Gap at charge neutrality of a Dirac cone in a hexagonal superlattice with plane group p6

In the infinite plane, H = σ·p + U + mσz with p = −i∇ and

U = −0.5 C₁
m = 0.5 + 0.6 C₂
C₁ = cos 2x + cos 2y + cos(2x − 2y)
C₂ = cos(3x − 2y) + cos(2x + y) + cos(x − 3y)

The coordinates are the phases of the reciprocal basis vectors b₁ and b₂, the second anticlockwise of the first, and energies are in units of ħ|b₁| times the cone's velocity. Reciprocal vectors G = (h, j) have integer entries, and |G|² = h² + hj + j². Number the bands in order as …, −1, 1, …, continuing from the bare cones. Bound Δ = min E₁(k) − max E₋₁(k).

Bounds, including those on ‖W‖ and |k| below, are rounded outwards (lower ones down, upper ones up). Percentages and bounds on Δ come from the printed numbers.

Subdivision and term-by-term estimates bound the two entries of W = U + mσz: −1.61 ≤ 0.5 − 0.5 C₁ + 0.6 C₂ ≤ 2.66 and −3.8 ≤ −0.5 − 0.5 C₁ − 0.6 C₂ ≤ 1.16. So ‖W‖ ≤ 3.8.

H has no lowest level, so a truncated matrix A gives no bound by itself. In the window |E| < 0.65, and for |k| ≤ 0.578, an omitted wave keeps a margin d = |G| − 0.578 − 3.8 − 0.65. If every d is positive, the omitted block of H − E has an inverse between ±1/d, even while W is being switched on. So by the Schur complement, with N states kept, bands −1 and 1 lie between levels N/2 and N/2 + 1 of A − R and the same levels of A + R, where R = Σ W|p⟩⟨p|W/d over the omitted states. A bound counts only if it falls inside the window. Where a coarse search puts the edges:

states | least d | E₋₁ at Γ, in A | certified | E₁ at Γ, in A | certified
14 | (√3 − 0.578) − 4.45 ≈ −3.30 | −0.5000 | no bound | 0.5000 | no bound
38 | (√7 − 0.578) − 4.45 ≈ −2.38 | −0.4327 | no bound | 0.3744 | no bound
86 | (√13 − 0.578) − 4.45 ≈ −1.42 | −0.3565 | no bound | 0.2872 | no bound
170 | (√25 − 0.578) − 4.45 ≈ −0.03 | −0.3628 | no bound | 0.2865 | no bound
242 | (√36 − 0.578) − 4.45 ≈ 0.97 | −0.3633 | [−0.3639, −0.3627] | 0.2871 | [0.2860, 0.2880]

In A, E₋₁ is too low with 14 or 38 states and too high with 86 states, and E₁ is too high with 14 or 38 states. The lattice's symmetries, with the spin turned to match, leave 1/6 of the zone, a triangle with corners Γ = (0, 0), K′ = (2/3, −1/3) and K = (1/3, 1/3).

k | bare cones | E₋₁ | E₁
Γ | 0, 0 | [−0.364, −0.362] | [0.286, 0.288]
(1/2, 0) | −0.50, 0.50 | [−0.533, −0.530] | [0.427, 0.431]
K′ | −0.58, 0.58 | [−0.564, −0.560] | [0.456, 0.461]

A is affine in k. On a triangle, the top Ritz value of A + R in the centre's states up to band −1 is convex, and so greatest at a corner. Six triangles give E₋₁ ≤ −0.358:

corners | top Ritz value there
Γ, (1/12, −1/24), (1/12, 1/12) | −0.358, −0.365, −0.375
(1/12, −1/24), (1/6, −1/12), (1/12, 1/12) | −0.365, −0.379, −0.375
(1/12, 1/12), (1/6, −1/12), (1/6, 1/6) | −0.380, −0.367, −0.424
(1/6, −1/12), (1/3, −1/6), (1/6, 1/6) | −0.374, −0.423, −0.409
(1/6, 1/6), (1/3, −1/6), K | −0.430, −0.384, −0.532
(1/3, −1/6), K′, K | −0.414, −0.527, −0.494

For E₁, add to A − R a large multiple of the projector on the centre's states up to band −1. By its rank, the least eigenvalue is still at most the level that bounds E₁. That is concave, and so least at a corner. Six triangles give E₁ ≥ 0.281:

corners | least eigenvalue there
Γ, (1/12, −1/24), (1/12, 1/12) | 0.281, 0.288, 0.297
(1/12, −1/24), (1/6, −1/12), (1/12, 1/12) | 0.288, 0.301, 0.297
(1/12, 1/12), (1/6, −1/12), (1/6, 1/6) | 0.303, 0.289, 0.342
(1/6, −1/12), (1/3, −1/6), (1/6, 1/6) | 0.297, 0.341, 0.328
(1/6, 1/6), (1/3, −1/6), K | 0.348, 0.303, 0.427
(1/3, −1/6), K′, K | 0.332, 0.422, 0.388

Conversely, E₋₁ ≥ −0.3639 at Γ and E₁ ≤ 0.2880 there too, so Δ ≤ 0.6519. The slack is the distance to that, as a share of its size. Now bisect the worst cell repeatedly, each half keeping its parent's bound if that is better.

triangles | max E₋₁ ≤ | min E₁ ≥ | Δ ≥ | slack | time
6 + 6 | −0.358 | 0.281 | 0.639 | 2.0% | 1.7 s
24 + 24 | −0.3627 | 0.2860 | 0.6487 | 0.49% | 7.1 s

So 0.6487 ≤ Δ ≤ 0.6519. Discarding the cells whose bounds rule them out puts the maximum within 0.15 of Γ and the minimum within 0.15 of Γ, up to symmetry.